A sum of squares for the XY model in a field on the complete bipartite graph of 2 + 3 sites

Each site has a spin ½ with Pauli matrices X, Y, Z, and a string is a product of these. Enclose the lowest eigenvalue E₀ of
  (a) H = 4X₁X₃ + 4X₁X₄ + 4X₁X₅ + 4X₂X₃ + 4X₂X₄ + 4X₂X₅ + 2Y₁Y₃ + 2Y₁Y₄ + 2Y₁Y₅ + 2Y₂Y₃ + 2Y₂Y₄ + 2Y₂Y₅ − 2Z₁ − 2Z₂ − 3Z₃ − 3Z₄ − 3Z₅
  (b) H = 2X₁X₃ + 2X₁X₄ + 2X₁X₅ + 2X₂X₃ + 2X₂X₄ + 2X₂X₅ + 2Y₁Y₃ + 2Y₁Y₄ + 2Y₁Y₅ + 2Y₂Y₃ + 2Y₂Y₄ + 2Y₂Y₅ − 5X₁ − 5X₂ − 2X₃ − 2X₄ − 2X₅

Bounds are rounded outwards (lower ones down, upper ones up). Unless stated otherwise, percentages come from the rounded numbers as printed.

(a) Giving each term its own lowest eigenvalue, E₀ ≥ −49. The aim is to write the energy as a constant plus squares A†A, whose means cannot be negative. H is unchanged by the site permutations (3 4 5), (1 2) and (3 4). Average the ground state over the group that these generate, and write ≃ between operators that then have equal means. Then H ≃ 24X₁X₃ + 12Y₁Y₃ − 4Z₁ − 9Z₃. In A†A, two strings with real coefficients leave a cross term only if they commute, and a relative factor i reverses that. Take
  A₁ = 12 + 8X₂X₄ + 2X₂X₅ + 2Y₂Y₃ + Y₂Y₄ + Y₂Y₅ − 2Z₂ − 4Z₄ + 3iY₁X₄ − 3iY₁X₅
    A₁†A₁ = 256 + 192X₂X₄ + 48X₂X₅ + 48Y₂Y₃ + 24Y₂Y₄ + 24Y₂Y₅ − 48Z₂ − 96Z₄ + 14X₄X₅ − 4Z₂Z₅ − 16X₂Z₄X₅ + 4Y₃Y₄ + 4Y₃Y₅ − 16Y₂Y₃Z₄ + 2Y₄Y₅ + 6Y₁Y₂Z₄ − 8Y₂Z₄Y₅ − 6Y₁Y₂Z₅ + 24Y₁Y₄ ≃ 256 + 240X₁X₃ + 120Y₁Y₃ − 48Z₁ − 96Z₃ + 14X₃X₄ − 4Z₁Z₃ − 16X₁Z₃X₄ + 10Y₃Y₄ − 24Y₁Y₃Z₄
  A₂ = 4X₁X₃ − 2X₁X₄ + X₁X₅ + 4Z₅ − iX₁Y₄ + 5iX₁Y₅ + 3iX₁Y₂Z₃
    A₂†A₂ = 72 − 16X₃X₄ + 8X₃X₅ + 32X₁X₃Z₅ + 24Y₂Y₃ − 4X₄X₅ − 16X₁X₄Z₅ − 4Z₄ − 10Z₅ + 40X₁X₅ − 10Y₄Y₅ − 6Y₂Z₃Y₄ + 30Y₂Z₃Y₅ ≃ 72 − 12X₃X₄ + 16X₁Z₃X₄ + 24Y₁Y₃ − 14Z₃ + 40X₁X₃ − 10Y₃Y₄ + 24Y₁Y₃Z₄
Let W = A₁†A₁ + A₂†A₂, and compare it with the energy term by term:
operator | coefficient in W | in 12H
X₁X₃ | 240 + 40 = 280 | 288
Y₁Y₃ | 120 + 24 = 144 | 144
Z₁ | −48 | −48
Z₃ | −96 − 14 = −110 | −108
X₃X₄ | 14 − 12 = 2 | 0
Z₁Z₃ | −4 | 0
X₁Z₃X₄ | −16 + 16 = 0 | 0
Y₃Y₄ | 10 − 10 = 0 | 0
Y₁Y₃Z₄ | −24 + 24 = 0 | 0
1 | 256 + 72 = 328 | 0
So 12H ≃ W − 328 + 8X₁X₃ + 2Z₃ − 2X₃X₄ + 4Z₁Z₃. As ⟨W⟩ ≥ 0 and no string's mean exceeds 1 in size, E₀ ≥ (−328 − 8 − 2 − 2 − 4)/12 = −86/3 ≥ −28.6667.

For an upper bound, take these blocks side by side (unnormalized, with Z = 1 on ↑):
  5|↑↑⟩ + 4|↑↓⟩ − 5|↓↑⟩ − 3|↓↓⟩ on sites 1 and 3, with ⟨X₁⟩ = −74/75, ⟨Y₁⟩ = ⟨Y₃⟩ = 0, ⟨Z₁⟩ = 7/75, ⟨X₃⟩ = 14/15, ⟨Z₃⟩ = 1/3, ⟨X₁X₃⟩ = −14/15, ⟨Y₁Y₃⟩ = −2/15
  5|↑↑↑⟩ + 4|↑↑↓⟩ + 4|↑↓↑⟩ + 3|↑↓↓⟩ − 5|↓↑↑⟩ − 3|↓↑↓⟩ − 3|↓↓↑⟩ − 2|↓↓↓⟩ on sites 2, 4 and 5, with ⟨X₂⟩ = −110/113, ⟨Y₂⟩ = ⟨Y₄⟩ = ⟨Y₅⟩ = 0, ⟨Z₂⟩ = 19/113, ⟨X₄⟩ = ⟨X₅⟩ = 106/113, ⟨Z₄⟩ = ⟨Z₅⟩ = 37/113, ⟨X₂X₄⟩ = ⟨X₂X₅⟩ = −104/113, ⟨Y₂Y₄⟩ = ⟨Y₂Y₅⟩ = −12/113
A term's mean is the product of its parts' means in the blocks. This gives ⟨H⟩ = 4·(−14/15) + 4·(−74/75)·(106/113) + 4·(−74/75)·(106/113) + 4·(−110/113)·(14/15) + 4·(−104/113) + 4·(−104/113) + 2·(−2/15) + 2·(−12/113) + 2·(−12/113) − 2·(7/75) − 2·(19/113) − 3·(1/3) − 3·(37/113) − 3·(37/113) ≤ −26.3137.

Hence −28.6667 ≤ E₀ ≤ −26.3137, a gap of 8.9% of the trial energy's depth below the spectrum's mean (at 0). Numerically (uncertified) E₀ ≈ −27.3096, so the lower bound has 58% of the slack. Of the unrounded lower bound's slack in the ground state, in shares rounded to add up, the squares in turn hold 20%, 36%, and the leftover terms 44%.

(b) Term by term, E₀ ≥ −40. Average as before. Then H ≃ 12X₁X₃ + 12Y₁Y₃ − 10X₁ − 6X₃. Take
  A₁ = 8 + 4X₂X₄ + 5Y₂Y₃ + 2Y₂Y₄ − 5X₂ − 2X₄ − 2iZ₂Y₃X₅ + iZ₂X₄Y₅
    A₁†A₁ = 143 + 84X₂X₄ + 80Y₂Y₃ + 32Y₂Y₄ − 96X₂ − 72X₄ − 16Z₂Z₄ − 16Y₂Y₃X₄X₅ + 8Y₂Y₅ + 20Y₃Y₄ − 20Y₂Y₃X₄ + 20X₂X₅ − 10X₂Y₃X₄Y₅ + 8X₂Y₃Y₄X₅ + 20Y₂Y₃X₅ − 10Y₂X₄Y₅ ≃ 143 + 104X₁X₃ + 120Y₁Y₃ − 96X₁ − 72X₃ − 16Z₁Z₃ − 16Y₁Y₃X₄X₅ + 20Y₃Y₄ − 10Y₁Y₃X₄ − 2X₁Y₃Y₄X₅
  A₂ = 4X₁X₅ + 5Y₁Y₃ − 6Y₁Y₅ + 3iY₁Z₅ + 5X₄X₅
    A₂†A₂ = 111 + 48Z₁Z₅ + 40X₁X₄ − 60Y₃Y₅ + 50Y₁Y₃X₄X₅ + 36X₅ + 30Y₁X₄Y₅ ≃ 111 + 48Z₁Z₃ + 40X₁X₃ − 60Y₃Y₄ + 50Y₁Y₃X₄X₅ + 36X₃ + 30Y₁Y₃X₄
Let W = 3A₁†A₁ + A₂†A₂:
operator | in W | in 30H
X₁X₃ | 3·104 + 40 = 352 | 360
Y₁Y₃ | 3·120 = 360 | 360
X₁ | 3·(−96) = −288 | −300
X₃ | 3·(−72) + 36 = −180 | −180
Z₁Z₃ | 3·(−16) + 48 = 0 | 0
Y₁Y₃X₄X₅ | 3·(−16) + 50 = 2 | 0
Y₃Y₄ | 3·20 − 60 = 0 | 0
Y₁Y₃X₄ | 3·(−10) + 30 = 0 | 0
X₁Y₃Y₄X₅ | 3·(−2) = −6 | 0
1 | 3·143 + 111 = 540 | 0
So 30H ≃ W − 540 + 8X₁X₃ − 12X₁ − 2Y₁Y₃X₄X₅ + 6X₁Y₃Y₄X₅. Thus E₀ ≥ (−540 − 8 − 12 − 2 − 6)/30 = −284/15 ≥ −18.9334.

For an upper bound, take these blocks side by side:
  3|↑↑⟩ − 4|↑↓⟩ + 4|↓↑⟩ − 3|↓↓⟩ on sites 1 and 3, with ⟨X₁⟩ = 24/25, ⟨Y₁⟩ = ⟨Y₃⟩ = 0, ⟨X₃⟩ = −24/25, ⟨X₁X₃⟩ = −1, ⟨Y₁Y₃⟩ = −7/25
  2|↑↑↑⟩ − 3|↑↑↓⟩ − 3|↑↓↑⟩ + 3|↑↓↓⟩ + 3|↓↑↑⟩ − 3|↓↑↓⟩ − 3|↓↓↑⟩ + 2|↓↓↓⟩ on sites 2, 4 and 5, with ⟨X₂⟩ = 30/31, ⟨Y₂⟩ = ⟨Y₄⟩ = ⟨Y₅⟩ = 0, ⟨X₄⟩ = ⟨X₅⟩ = ⟨X₂X₄⟩ = ⟨X₂X₅⟩ = −30/31, ⟨Y₂Y₄⟩ = ⟨Y₂Y₅⟩ = −6/31
This gives ⟨H⟩ = 2·(−1) + 2·(24/25)·(−30/31) + 2·(24/25)·(−30/31) + 2·(30/31)·(−24/25) + 2·(−30/31) + 2·(−30/31) + 2·(−7/25) + 2·(−6/31) + 2·(−6/31) − 5·(24/25) − 5·(30/31) − 2·(−24/25) − 2·(−30/31) − 2·(−30/31) ≤ −16.6270.

Hence −18.9334 ≤ E₀ ≤ −16.6270, a gap of 14% of the trial energy's depth below the spectrum's mean (at 0). Numerically E₀ ≈ −17.8908, so the upper bound has 55% of the slack. The squares hold 25%, 40%, and the leftover terms 35%.